Stark shift of pyridine-2-carbaldehyde at 2 kV/cm

Treat pyridine-2-carbaldehyde (SMILES O=Cc1ccccn1), with the dihedral N–C–C–O near 180°, as a rigid rotor with principal axes a, b and c, ignoring nuclear spin and any torsion or inversion (whose tunnelling can average away a component of a real dipole). Its calculated dipole (B3LYP/def2-SVPD) is 3.79 D along the a axis and 0.77 D along the b axis. With no angular momentum about the field, a state is a function of the field's direction n = (x, y, z) in the frame (a, b, c). In GHz, with its rounded rotational constants, a coupling of 0.5034 per D·kV/cm and L = −i n×∇ on the unit sphere,

H = 5.36 L_x² + 1.61 L_y² + 1.24 L_z² − 3.82x − 0.78y.

Bound its lowest eigenvalue E, and how well 2 kV/cm orients the dipole. All claims are about this model, not about experiment.

Bounds, including derived ones and any figure marked "at least", are rounded outwards (lower ones down, upper ones up), and the field term's minimum is rounded down. Gaps and percentages come from the printed bounds.

The field term alone gives E ≥ −3.89883. To use the kinetic energy, take Barta's bound E ≥ min Hψ/ψ with ψ = exp(k·n). The linear part of this local energy is (2.85k_x − 3.82)x + (6.6k_y − 0.78)y, when k_z = 0, and the rest is −5.36(n×k)_x² − 1.61(n×k)_y² − 1.24(n×k)_z². Cancelling the linear part, with k ≈ (1.34, 0.118, 0), proves E ≥ −2.97. The better choice k = (0.84, 0.09, 0) has

Hψ/ψ ≈ −1.426x − 0.186y − 0.01x² + 0.1875xy − 0.8749y² − 1.1794z².

Add 1.18(x² + y² + z² − 1), which is zero, and complete the squares:

1.17(x + 0.08013y − 0.6094)² + 0.2975(y − 0.1206)² + 0.000568z² − 1.6188.

Done in exact fractions, this gives E ≥ −1.619.

From above, k = (1.03, 0.1, 0) has |⟨n⟩| = coth 2|k| − 1/(2|k|) = 0.549217, with |k| = 1.03484, and energy (0.549217/1.03484)(1.425·1.03² + 3.3·0.1² − 3.82·1.03 − 0.78·0.1). Hence E ≤ −1.309.

For a convergent ladder, keep the spherical harmonics up to J, and within the rest replace the field term by its minimum, about −3.89883. That lowers H and leaves only shell J + 1 coupled; higher shells lie above 1.24(J + 2)(J + 3) − 3.89883. At J = 0 the coupled levels solve E = −3.82²/[3(−1.049 − E)] − 0.78²/[3(2.701 − E)], the rest of shell 1 lies at 3.071, and the bound is the least of all these.

J | lower | Ritz (upper) | gap/|E| | time
0 | −2.9 | 0 | 220% | 5 ms
1 | −1.39 | −1.22 | 13% | 9 ms
2 | −1.3215 | −1.3186 | 0.22% | 6 ms
3 | −1.320882 | −1.320864 | 0.0014% | 9 ms
4 | −1.3208796 | −1.3208795 | 7.6×10⁻⁶% | 8 ms

So the exponentials miss E by 23% from below and 0.90% from above, and the ladder passes them at J = 1 and J = 2. Second-order perturbation theory, −(3.82²/2.85 + 0.78²/6.6)/3 = −1.737, is too low by at least 0.41. Harmonic libration about the field, with quanta 3.110 and 3.705, gives half their sum less 3.89883, or −0.491, too high by at least 0.82. Taken alone, the dipole along a gives [−1.2990, −1.2989] and the dipole along b gives [−0.030633, −0.030632]; their sum is too low by at least 0.0086.

E is concave in the field, and its slope against the relative field is −√(3.82² + 0.78²)⟨cos⟩, for the angle between dipole and field. At 1.98 and 2.02 kV/cm it is at least −1.299394 and −1.342458, against at most −1.320879 midway. So (−1.299394 + 1.320879)/0.01 ≤ √(3.82² + 0.78²)⟨cos⟩ ≤ (−1.320879 + 1.342458)/0.01, and for pyridine-2-carbaldehyde ⟨cos⟩ lies in [0.5510, 0.5535]. The last Ritz state has ⟨n⟩ = (0.552, 0.056, 0), uncertified, for a dipole along (0.98, 0.2, 0). The next eigenvalue of this H, 2.85 above E without a field, lies in [3.419049, 3.419051] by the last row's matrices, which is 4.73992 to 4.73994 above it.

Gaps and ratios use the printed bounds unless stated. Intermediate decimals and uncertified values are each rounded from full precision, but the libration estimate uses the printed ones. The comparisons with E use the table's best bounds, which are tighter than the worked exponentials'.